Ising model on the stretched triangular lattice, with J₁, J₂, J₄, W₁, W₂ and h

The infinite stretched triangular lattice consists of the integer points (x, y) with x + y even, with metric R² = x² + 5y². Each site has a spin σ = ±1, and H = Σ J σᵢσⱼ + Σ W σᵢσⱼσₖ − Σ h σᵢ, counting each pair once, with couplings labelled by symmetry class. W₁ acts on every image of the triangle (0,0), (2,0), (1,1) (2 per site). W₂ acts on every image of the triangle (−2,0), (0,0), (1,1) (4 per site).

class | R² | example | pairs per site
1 | 4 | (0,0) to (2,0) | 1
2 | 6 | (0,0) to (1,1) | 2
4 | 16 | (0,0) to (4,0) | 1

Bound the ground-state energy per site, E₀, for (J₁, J₂, J₄, W₁, W₂, h) = (4, 3, 2, 2, 1, 47), (3, 1, 1, 1, 1, 8) and (6, −3, 3, 1, −1, 4).

With spatial averages M = ⟨σ⟩, C = ⟨σᵢσⱼ⟩ and T = ⟨σᵢσⱼσₖ⟩, the energy per site is E = J₁C₁ + 2J₂C₂ + J₄C₄ + 2W₁T₁ + 4W₂T₂ − hM. An inequality that holds in every state of a small cluster can be averaged over all the cluster's symmetry images. That makes it a linear constraint on these moments in any configuration, periodic or not. Below, a, b, c, … are the values on a cluster's sites, in order, and brackets give the classes of their pairs. Each step adds a constraint that the last optimum violates, and minimizes E again. The steps were picked from a wider search, with the final certificate known.

For (4, 3, 2, 2, 1, 47), E = −47M + 4C₁ + 6C₂ + 2C₄ + 4T₁ + 4T₂. Term by term, E ≥ −67 at the moments (M, C₁, C₂, C₄, T₁, T₂) = (1, −1, −1, −1, −1, −1).
On the pair a (0,0), b (1,1) [in class 2], L₁ = ⟨(1−a)(1−b)⟩ = 1 − 2M + C₂ ≥ 0. It was −2 at the last optimum; now linear programming gives E ≥ −55 at (1, −1, 1, −1, −1, −1).
On (0,0), (2,0) [in class 1], L₂ = ⟨(1−a)(1−b)⟩ = 1 − 2M + C₁ ≥ 0. It was −2; now E ≥ −47 at (1, 1, 1, −1, −1, −1).
On (0,0), (4,0) [in class 4], L₃ = ⟨(1−a)(1−b)⟩ = 1 − 2M + C₄ ≥ 0. It was −2; now E ≥ −43 at (1, 1, 1, 1, −1, −1).
On the triangle a (0,0), b (2,0), c (1,1) [ab in class 1; abc in T₁], ⟨(1−a)(1+b)(1−c) + (1+a)(1−b)(1−c)⟩ = 2 − 2M − 2C₁ + 2T₁, so L₄ = 1 − M − C₁ + T₁ ≥ 0. It was −2; now E ≥ −35 at (1, 1, 1, 1, 1, −1).
On (−2,0), (0,0), (1,1) [bc in class 2; abc in T₂], ⟨(1−a)(1−b)(1+c) + (1−a)(1+b)(1−c)⟩ = 2 − 2M − 2C₂ + 2T₂, so L₅ = 1 − M − C₂ + T₂ ≥ 0. It was −2; now E ≥ −83/3 at (1/3, −1/3, −1/3, −1/3, −1, −1).
On a (0,0), b (2,0), c (−1,1), d (3,1), add these lines, whose means follow the arrows:
  cd → C₄
  abc + abd → 2T₂
Over 2⁴ states the least sum is −1, so L₆ = 1 + C₄ + 2T₂ ≥ 0. It was −4/3; now E ≥ −55/2 at (1/2, 0, 0, 0, −1/2, −1/2).
On a (−2,0), b (0,0), c (2,0), d (−1,1), e (1,1), add:
  −(a + c) → −2M
  2ac → 2C₄
  abd + bce → 2T₁
  abe + ade + bcd + cde → 4T₂
Over 2⁵ states the least sum is −2, so L₇ = 1 − M + C₄ + T₁ + 2T₂ ≥ 0. It was −1; now E ≥ −137/5 at (3/5, 1/5, 1/5, 1/5, −1/5, −1/5).
The certificate is E + 137/5 = (49/5)L₁ + (79/10)L₂ + (19/10)L₃ + (39/10)L₄ + (19/5)L₅ + (1/10)L₇, in which no term is negative. From above, a search of periodic cells suggests σ = −1 only where x ≡ 0 mod 5 (5-site cell). Per cell 2 of 5, 4 of 10 and 2 of 5 pairs are antiparallel, which matches the optimum, so E₀ = −137/5.
Relative to the ordering energy (a uniformly random configuration’s energy minus this one’s), 137/5, the gap went 145%, 101%, 72%, 57%, 28%, 0.97%, 0.36%, 0, and dropping one constraint reopens it to 72% (L₁), 57% (L₂), 13% (L₃), 28% (L₄), 28% (L₅) or 0.36% (L₇). For general couplings the multipliers are (6J₂ + 8W₂ + h − 2J₁ − 2J₄ − 6W₁)/5 on L₁, (8J₁ − 4J₂ − 2J₄ + 14W₁ − 12W₂ + h)/10 on L₂, (8J₄ + h − 2J₁ − 4J₂ − 6W₁ − 12W₂)/10 on L₃, (14W₁ + h − 2J₁ − 4J₂ − 2J₄ − 12W₂)/10 on L₄, (8W₂ + h − 2J₁ − 4J₂ − 2J₄ − 6W₁)/5 on L₅ and (2J₁ + 4J₂ + 2J₄ + 6W₁ + 12W₂ − h)/10 on L₇. Varying h alone, the proof holds for 28 ≤ h ≤ 48. Below 28 the structure is beaten by σ = −1 only where x ≡ 0 mod 3 (3-site cell), with moments (1/3, −1/3, −1/3, −1/3, −1, 1/3). Above 48 it is beaten by σ = +1 everywhere, with moments (1, 1, 1, 1, 1, 1).

For (3, 1, 1, 1, 1, 8), E = −8M + 3C₁ + 2C₂ + C₄ + 2T₁ + 4T₂. With L₁ to L₇, E ≥ −8 at (0, −1, −1, 1, −1, −1/2).
On the parallelogram a (0,0), b (2,0), c (−1,1), d (1,1), add:
  b + c → 2M
  ab + cd → 2C₁
  2ad + ac + bd → 4C₂
  abd + acd → 2T₁
  2(abc + bcd) → 4T₂
Over 2⁴ states the least sum is −2, so L₈ = 1 + M + C₁ + 2C₂ + T₁ + 2T₂ ≥ 0. It was −4; now E ≥ −6 at (1/2, 0, 0, 1, −1/2, −1/2).
The certificate is E + 6 = L₁ + (5/2)L₂ + (3/2)L₇ + (1/2)L₈ + (1/2)(1 − C₄). Take σ = −1 only at (0,0), with periods (4,0), (2,2) (4-site cell). Per cell 2 of 4, 4 of 8 and 0 of 4 pairs are antiparallel, which matches the optimum, so E₀ = −6.
Relative to the ordering energy, 6, the gap went 33%, 0, and dropping one constraint reopens it to 33% (L₁), 52% (L₂), 17% (L₇) or 33% (L₈). For general couplings the multipliers are (4J₂ + 4W₂ + h − 2J₁ − 6W₁)/4 on L₁, (6J₁ − 4J₂ + 10W₁ − 12W₂ + h)/8 on L₂, 2W₁ − 2W₂ on L₄, (20W₂ + h − 2J₁ − 4J₂ − 6W₁)/8 on L₇, (2J₁ + 4J₂ + 6W₁ − 4W₂ − h)/8 on L₈ and (20W₂ + h − 2J₁ − 4J₂ − 8J₄ − 6W₁)/8 on (1 − C₄). Varying W₁ alone, the proof holds for 1 ≤ W₁ ≤ 5/3. Above 5/3 the structure is beaten by σ = −1 only where x ≡ 0 mod 3 (3-site cell), with moments (1/3, −1/3, −1/3, −1/3, −1, 1/3).

For (6, −3, 3, 1, −1, 4), E = −4M + 6C₁ − 6C₂ + 3C₄ + 2T₁ − 4T₂. With L₁ to L₈, E ≥ −21 at (0, −1, 1, −1, −1, 1).
On (0,0), (2,0), (1,1) [ab in class 1; ac, bc in 2], ⟨(a+b−c)²⟩ = 3 + 2C₁ − 4C₂ ≥ 1, as the sum is odd, so L₉ = 1 + C₁ − 2C₂ ≥ 0. It was −2; now E ≥ −15 at (0, −1, 0, −1, −1, 1).
On (−2,0), (0,0), (2,0) [ab, bc in 1; ac in 4], (a+b+c)² ≥ 1 gives L₁₀ = 1 + 2C₁ + C₄ ≥ 0. It was −2; now E ≥ −37/3 at (1/3, −1/3, 1/3, −1/3, −1, 1).
On (0,0), (2,0), (1,1) [ab in 1; ac, bc in 2; abc in T₁], L₁₁ = ⟨(1−a)(1−b)(1+c)⟩ = 1 − M + C₁ − 2C₂ + T₁ ≥ 0. It was −4/3; now E ≥ −10 at (0, 0, 1/2, −1, 0, 1).
On the sites of L₅, ⟨(1+a)(1−b)(1+c) + (1+a)(1+b)(1−c)⟩ = 2 + 2M − 2C₂ − 2T₂, so L₁₂ = 1 + M − C₂ − T₂ ≥ 0. It was −1/2; now E ≥ −29/3 at (1/3, −1/3, 1/3, −1/3, 1/3, 1).
On (−2,0), (0,0), (1,1) [ab in class 1; abc in T₂], ⟨(1−a)(1−b)(1−c) + (1+a)(1+b)(1−c)⟩ = 2 − 2M + 2C₁ − 2T₂, so L₁₃ = 1 − M + C₁ − T₂ ≥ 0. It was −2/3; now E ≥ −9 at (0, 0, 0, −1, −1, 1).
On the sites of L₆, add:
  cd → C₄
  −(abc + abd) → −2T₂
Over 2⁴ states the least sum is −1, so L₁₄ = 1 + C₄ − 2T₂ ≥ 0. It was −2; now E ≥ −7 at (1/3, −1/3, 1/3, −1/3, 1/3, 1/3).
On the sites of L₇, add:
  −(a + b + c + d + e) → −5M
  2(ab + bc) + de → 5C₁
  bd + be → 2C₂
  2ac → 2C₄
  −(abd + bce + bde) → −3T₁
  −(abe + ade + bcd + cde) → −4T₂
Over 2⁵ states the least sum is −3, so L₁₅ = 3 − 5M + 5C₁ + 2C₂ + 2C₄ − 3T₁ − 4T₂ ≥ 0. It was −8/3; now E ≥ −45/7 at (1/7, −1/7, 3/7, −5/7, 1/7, 1/7).
The certificate is E + 45/7 = (1/7)L₃ + (4/7)L₉ + (6/7)L₁₀ + (37/14)L₁₁ + (11/7)L₁₄ + (3/14)L₁₅. Take σ = −1 only where x ≡ 0, 1, 2 mod 7 (7-site cell). Per cell 4 of 7, 4 of 14 and 6 of 7 pairs are antiparallel, which matches the optimum, so E₀ = −45/7.
Relative to the ordering energy, 45/7, the gap went 227%, 133%, 92%, 56%, 50%, 40%, 8.9%, 0, and dropping one constraint reopens it to 1.1% (L₃), 8.9% (L₉), 18% (L₁₀), 50% (L₁₁), 40% (L₁₄) or 8.9% (L₁₅). The simpler choice of σ = −1 only where x − y ≡ 0, 2 mod 8 (4-site cell) has moments (0, 0, 1/2, −1, 0, 0), so the certificate's nonzero term is L₁₅ = 2, and it lies (3/14)·2 = 3/7 above the lower bound.

The searches whose results were kept took 0.8 s.